Quantum bond vibrations in a C₁₃H₁₁ skeleton with two six-membered rings

In a Su–Schrieffer–Heeger model without Coulomb terms, 13 π electrons in all, each of spin ½, move on 13 carbon atoms, bonded along 1–2–3–4–5–6–7–2, 5–8–9–10–11–12–13–8. The one-electron matrix h has −t on each of the 14 bonds, and each t is the coordinate of its own untruncated oscillator, with the potential (t − 1)²/κ and the quantum ω. In units of an unstrained bond's hopping, κ = 0.5 and ω = 0.1. Enclose the ground energy E, counted from the free oscillators' zero-point energy.

Bounds are rounded outwards (lower ones down, upper ones up), and both terms of a bond's energy are rounded so as to lower it. The tables' gaps come from the printed numbers.

At t = 1, det(x + h) = x(x − 1)²(x + 1)²(x⁸ − 12x⁶ + 48x⁴ − 72x² + 31). The occupied Hückel levels are −2.300, −1.968, −1.458, −1.000, −1.000, −0.844, 0, the last singly, which before rounding give −17.139. A Lewis structure that doubles 2–7, 3–4, 5–6, 8–13, 9–10, 11–12, at t = 1.5, gives E ≤ −6·2.5 = −15.

At any geometry the electrons' energy is at least −tr|X|, with X = h − μ, and tr|X| ≤ tr(A + XA⁻¹X)/2 for every matrix A > 0. That is quadratic in the t's, so H lies above a set of softened harmonic oscillators. For μ = 0 and a diagonal A, each atom adds −A/2. A bond gains −ct², with c the mean of 1/A on its two atoms, and its ground energy is −c/(1 − κc) + (ω/2)(√(1 − κc) − 1).
A = 2, as in McClelland's bound, gives E ≥ −13·1 − 14(0.6667 + 0.0067) = −22.4276. Better, take A = 1.4 on the one atom with one bond, 1.9 on the nine atoms with two bonds and 2.3 on the three atoms with three bonds:
one bond of type 1–3: c = 185/322, 1 − κc = 459/644, energy −0.8062 − 0.0078
six bonds of type 2–2: c = 10/19, 1 − κc = 14/19, energy −0.7143 − 0.0071
six bonds of type 2–3: c = 210/437, 1 − κc = 332/437, energy −0.6326 − 0.0065
one bond of type 3–3: c = 10/23, 1 − κc = 18/23, energy −0.5556 − 0.0058
So E ≥ −(1·1.4 + 9·1.9 + 3·2.3)/2 − 1·0.814 − 6·0.7214 − 6·0.6391 − 1·0.5614 = −22.2384.

From above, relaxing the bonds to t = 1 + κp, with p the bond order, moves the levels to −2.97, −2.58, −1.86, −1.37, −1.34, −1.13, 0, at an elastic cost of 2.692. From the unrounded levels, that determinant gives E ≤ −19.824, and mixing in states with one phonon and one electron–hole pair gives E ≤ −19.860 (20 ms). The tables give upper minus lower bound relative to the upper bound's gain over Hückel, here 2.721. The choice A = |X|, with μ at the Fermi level, makes the inequality exact at one geometry, but here μ lies on the half-filled level, so |X| is singular. The first two rows are worked above, and the last bound is a separate certificate with a full matrix A.
A | E ≥ | gap
a number | −22.4276 | 94%
by number of bonds | −22.2384 | 87%
optimized (10 ms) | −20.117 | 9.4%

The optimized A leaves frequencies of 0.23, 0.65, 0.66, 0.71, 0.76, 0.78, 0.81, 0.82, 0.85, 0.85, 0.85, 0.86, 0.87, 0.88 times ω. Against the determinant it loses 0.293, 41% of that in the potential's minimum and 59% in zero-point energy, while the phonon admixture gains 0.036. Uncertified:
bonds | relaxed t | mean t in the lower bound
1–2 | 1.35 | 1.34
2–3, 2–7 | 1.24 | 1.24
3–4, 6–7 | 1.37 | 1.37
4–5, 5–6 | 1.29 | 1.28
5–8 | 1.19 | 1.19
8–9, 8–13 | 1.30 | 1.30
9–10, 12–13 | 1.34 | 1.34
10–11, 11–12 | 1.33 | 1.33

one change | range of relaxed t | E ≥, optimized A | E ≤ | gap
ω = 0.03 | as above | −19.993 | −19.835 | 5.9%
ω = 0.3 | as above | −20.431 | −19.922 | 18%
ω = 0.5 | as above | −20.714 | −19.975 | 26%
ω = 1 | as above | −21.358 | −20.079 | 44%
κ = 0.1 | 1.04 to 1.07 | −17.769 | −17.683 | 16%
κ = 0.2 | 1.08 to 1.15 | −18.362 | −18.228 | 12%
κ = 0.3 | 1.12 to 1.22 | −18.949 | −18.772 | 11%
κ = 1.2 | 1.44 to 1.92 | −24.202 | −23.670 | 8.1%
κ = 1.5 | 1.55 to 2.16 | −25.958 | −25.306 | 8.0%